Sum-rule bounds on the polarizability of VO₂⁺

VO₂⁺ lies in the yz plane, with z pointing from V along the bisector of its two equal bonds. It has V–O = 1.54 Å and ∠OVO = 106°. Ĥ is the Coulomb Hamiltonian of 8 electrons (30 more are frozen) in 8 orbitals: 1a₂² 3b₁² 9a₁² 6b₂² of Hartree–Fock (RHF) in def2-TZVPD, and the 4 virtual combinations spanning their coupled response to an electric field along z. Its rounded integrals define a finite-basis problem, not the continuum one. Energies are in Eh, with totals counted from E(RHF) = −1092.221 Eh. The Fock levels are 1a₂ −0.804 (66% on O), 3b₁ −0.780 (79% on O), 9a₁ −0.777 (77% on O), 6b₂ −0.740 (99% on O), v₁ −0.120, v₂ −0.009, v₃ 0.083 and v₄ 0.128. Percentages are uncertified weights of orbitals on sets of like atoms and, below, of vectors in excitations i → a of the RHF determinant (only the largest are listed).

ψ is the lowest of 468 ¹A₁ states (in C₂v). An excited state n, at ω above it, has strength s = |⟨n|Z|ψ⟩|², where Z sums the electrons' coordinates. Bound α_zz = 2Σs/ω in atomic units, from the sums m_k = Σsωᵏ, which are expectation values in ψ, and a sharp floor under ω. Bounds are rounded outwards. Widths are taken from the printed bounds; other table entries, intermediate steps and diagnostics use unrounded values.

Z takes ψ into 467 excited ¹A₁ states, as 27% 1a₂ → v₂, 23% 9a₁ → v₁ and 23% 6b₂ → v₃. The lowest (85% 9a₁ → v₁) has ω ≥ Δ = 0.367. Both ψ and Δ come from an untimed diagonalization, and are then verified. The sums are m₀ = 4.14287, m₁ = 2.77729, m₂ = 1.91340 and m₃ = 1.36399. Putting every ω at Δ gives Unsöld's α_zz ≤ 2m₀/Δ = 8.2857/0.367 ≈ 22.6. The mean is a₁ = m₁/m₀ = 0.67038, so by convexity α_zz ≥ 8.2857/0.67038 ≈ 12.35. With the variance b₁² = m₂/m₀ − a₁² ≈ 0.01245, the worst case is a 2×2 matrix with elements a₁, b₁ and a* that has one level at Δ. That needs a* = 0.367 + 0.01245/(0.67038 − 0.367) ≈ 0.4080, so α_zz ≤ 8.2857/(0.67038 − 0.01245/0.4080) ≈ 12.95. From m₃ the true element is a₂ ≈ 0.9061, and 8.2857/(0.67038 − 0.01245/0.9061) ≈ 12.61 is a lower bound again. In general the sums through m_2k fix k Lanczos steps, and α_zz = 2m₀/(a₁ − b₁²/(a₂ − b₂²/…)). As the derivatives of 1/ω alternate in sign, this is too low when cut off after a_k (Gauss), and too high when closed by the a* that puts a pole at Δ (Radau):
k | a_k | b_k | a* | α_zz ≥ | ≤ | width/middle
1 | 0.6704 | 0.1116 | 0.4080 | 12.35 | 12.95 | 4.7%
2 | 0.9061 | 0.4608 | 0.7933 | 12.61 | 12.74 | 1.0%
3 | 1.046 | 0.5182 | 1.431 | 12.695 | 12.719 | 0.19%
4 | 2.194 | 0.8057 | 1.217 | 12.7088 | 12.7144 | 0.044%
5 | 2.064 | 1.051 | 1.671 | 12.7115 | 12.7134 | 0.015%

The 5 steps take 0.8 ms. At k = 2, Gauss puts the rounded strengths 3.576 at 0.626 and 0.567 at 0.951, and Radau 0.243 at 0.367, 3.832 at 0.678 and 0.068 at 1.325. The uncertified spectrum's main lines are 0.182 at 0.367 (85% 9a₁ → v₁), 0.648 at 0.574 (43% 6b₂ → v₃) and 3.22 at 0.693 (63% 3b₁ → v₄). Radau's pole at Δ gives 10% of its bound, and the real level 7.8% of α_zz. The upper side has 15% of the unrounded slack. The oscillator strengths sum to 2m₁ = 5.55, against 8 active electrons.

For comparison, coupled Hartree–Fock with all electrons and all of def2-TZVPD gives α_zz = 18.1 (uncertified). At a frequency ν < 0.367, 2/ω becomes 1/(ω − ν) + 1/(ω + ν). At k = 5, the ν² coefficient of α_zz lies in [33.59, 33.77], and α_zz(ν) in:
ν | k = 1 | k = 2 | k = 5
0.11 | [12.70, 13.47] | [12.99, 13.17] | [13.1354, 13.1401]
0.22 | [13.8, 15.6] | [14.29, 14.81] | [14.676, 14.713]
0.33 | [16.3, 27.2] | [17.1, 21.9] | [19.4, 20.9]